Random isotopes in a harmonic comb: the zero-point energy

Atoms of mass 1 on the infinite comb (a backbone of A sites, each with one B site hanging from it) have one displacement x each. An A site (1/2 of all) has 2 backbone bonds and 1 tooth bond, and a B site has 1 tooth bond. A bond costs ½K(x_i − x_j)², with K = 1 (backbone) and 2 (tooth). Independently, with probability 3/4, each B atom has its mass multiplied by 1/9.
Bound the quantum ground-state energy per atom, e, with ħ = 1.

Bounds and ranges, including those in percent, are rounded outwards (lower ends down, upper ends up). Gaps and other percentages come from the printed bounds.

Let ξ = 1 or 9 be the factor on a B atom's inverse mass, so that ξ_k = ⟨ξᵏ⟩ = 7, 61, 547, 4921, 44287. With D the force-constant matrix in mass-weighted coordinates, e = ½ tr √D per atom. This is 0.763105 to 0.763150 if every ξ = 1, and 1.424090 to 1.424142 if every ξ = 9. It is jointly concave in the ξ's and, as a trace norm, jointly convex in their square roots. By Jensen's inequality, the uniform crystal with ξ = 7 gives e ≤ 1.30337, and that with ξ = 25/4 = ⟨√ξ⟩² gives e ≥ 1.25389. With Φ the force constants, D has the spectrum of D′ = √Φ M⁻¹ √Φ, which is linear in the ξ's. Raising one ξ lowers D′^(−1/2), and with it the slope of e in any other, so e is also concave in the probability. Two pure domains thus give e ≥ 1/4 × 0.763105 + 3/4 × 1.424090 ≥ 1.25884.

At most μ₀ = 1 mode per atom can have ω > 0. The moments μ_k = tr Dᵏ per atom are sums over closed walks on the atoms. Staying has the weight 4/m on A and 2/m on B, and stepping along a bond −K/m. Using one B atom j times brings a factor ξ_j:
μ₁ = 2 + ξ₁ = 9
μ₂ = 9 + 4ξ₁ + 2ξ₂ = 159
μ₃ = 44 + 24ξ₁ + 12ξ₂ + 4ξ₃ = 3132
μ₄ = 227 + 144ξ₁ + 80ξ₂ + 32ξ₃ + 8ξ₄ = 62987
μ₅ = 1212 + 880ξ₁ + 520ξ₂ + 240ξ₃ + 80ξ₄ + 16ξ₅ = 1272644

Now 2e sums ω over the modes, and μ_k sums ω²ᵏ. By Hölder's inequality, e ≤ ½√(μ₀μ₁) ≤ 1.5000 and e ≥ ½√(μ₁³/μ₂) ≥ 1.0706. Polynomials that are nonnegative for ω ≥ 0 and have no odd power beyond ω, summed over the modes, do better:
(ω − 1.5)²(ω − 4.5)²(ω² + 12ω + 42.75) = ω⁶ − 51.75ω⁴ + 1189.6875ω² − 2916ω + 1947.796875 ≥ 0, so 5832e ≤ 1947.796875μ₀ + 1189.6875μ₁ − 51.75μ₂ + μ₃, or e ≤ 1.2961.
ω(ω − 2)²(ω − 4.5)²(820ω³ + 10660ω² + 48109ω + 79092) = 820ω⁸ − 41066ω⁶ + 689571.25ω⁴ − 5356935ω² + 6406452ω ≥ 0, so 12812904e ≥ 5356935μ₁ − 689571.25μ₂ + 41066μ₃ − 820μ₄, or e ≥ 1.2128.

Such polynomials with n double roots need the moments up to μ_2n, and the best roots are Gauss nodes. The moments are exact, from an expansion in the fluctuations of ξ with the listed number of terms.
n | μ_2n/μ_(2n−1) | terms | e ≥ | e ≤ | gap/upper bound | seconds from n − 1 to n
2 | 20.1 | 21 | 1.214 | 1.295 | 6.3% | 0.004
3 | 20.2 | 41 | 1.238 | 1.272 | 2.7% | 0.004
4 | 20.2 | 75 | 1.2442 | 1.2685 | 1.9% | 0.004
5 | 20.2 | 133 | 1.2511 | 1.2642 | 1.0% | 0.005
6 | 20.2 | 228 | 1.2534 | 1.2623 | 0.71% | 0.005
8 | 20.2 | 616 | 1.2556 | 1.2611 | 0.44% | 0.008
10 | 20.3 | 1563 | 1.2566 | 1.2603 | 0.29% | 0.01
12 | 20.3 | 3801 | 1.25754 | 1.25984 | 0.18% | 0.02
14 | 20.3 | 8971 | 1.25787 | 1.25967 | 0.14% | 0.03
16 | 20.3 | 20721 | 1.25813 | 1.25949 | 0.11% | 0.1
The moments haven't caught up with the lower bound from uniform crystals, and 1.25884 ≤ e ≤ 1.25949.

The random mixture lies at most 0.052% above two pure domains. At other probabilities, with n = 15 or the domains for the lower bound:
probability | μ₁ | μ₂ | e ≥ | e ≤ | excess over domains
0.1 | 3.8 | 34.2 | 0.82920 (domains) | 0.82994 | at most 0.089%
0.25 | 5 | 63 | 0.92835 (domains) | 0.92918 | at most 0.090%
0.5 | 7 | 111 | 1.09359 (domains) | 1.09442 | at most 0.076%
0.9 | 10.2 | 187.8 | 1.35799 (domains) | 1.35858 | at most 0.044%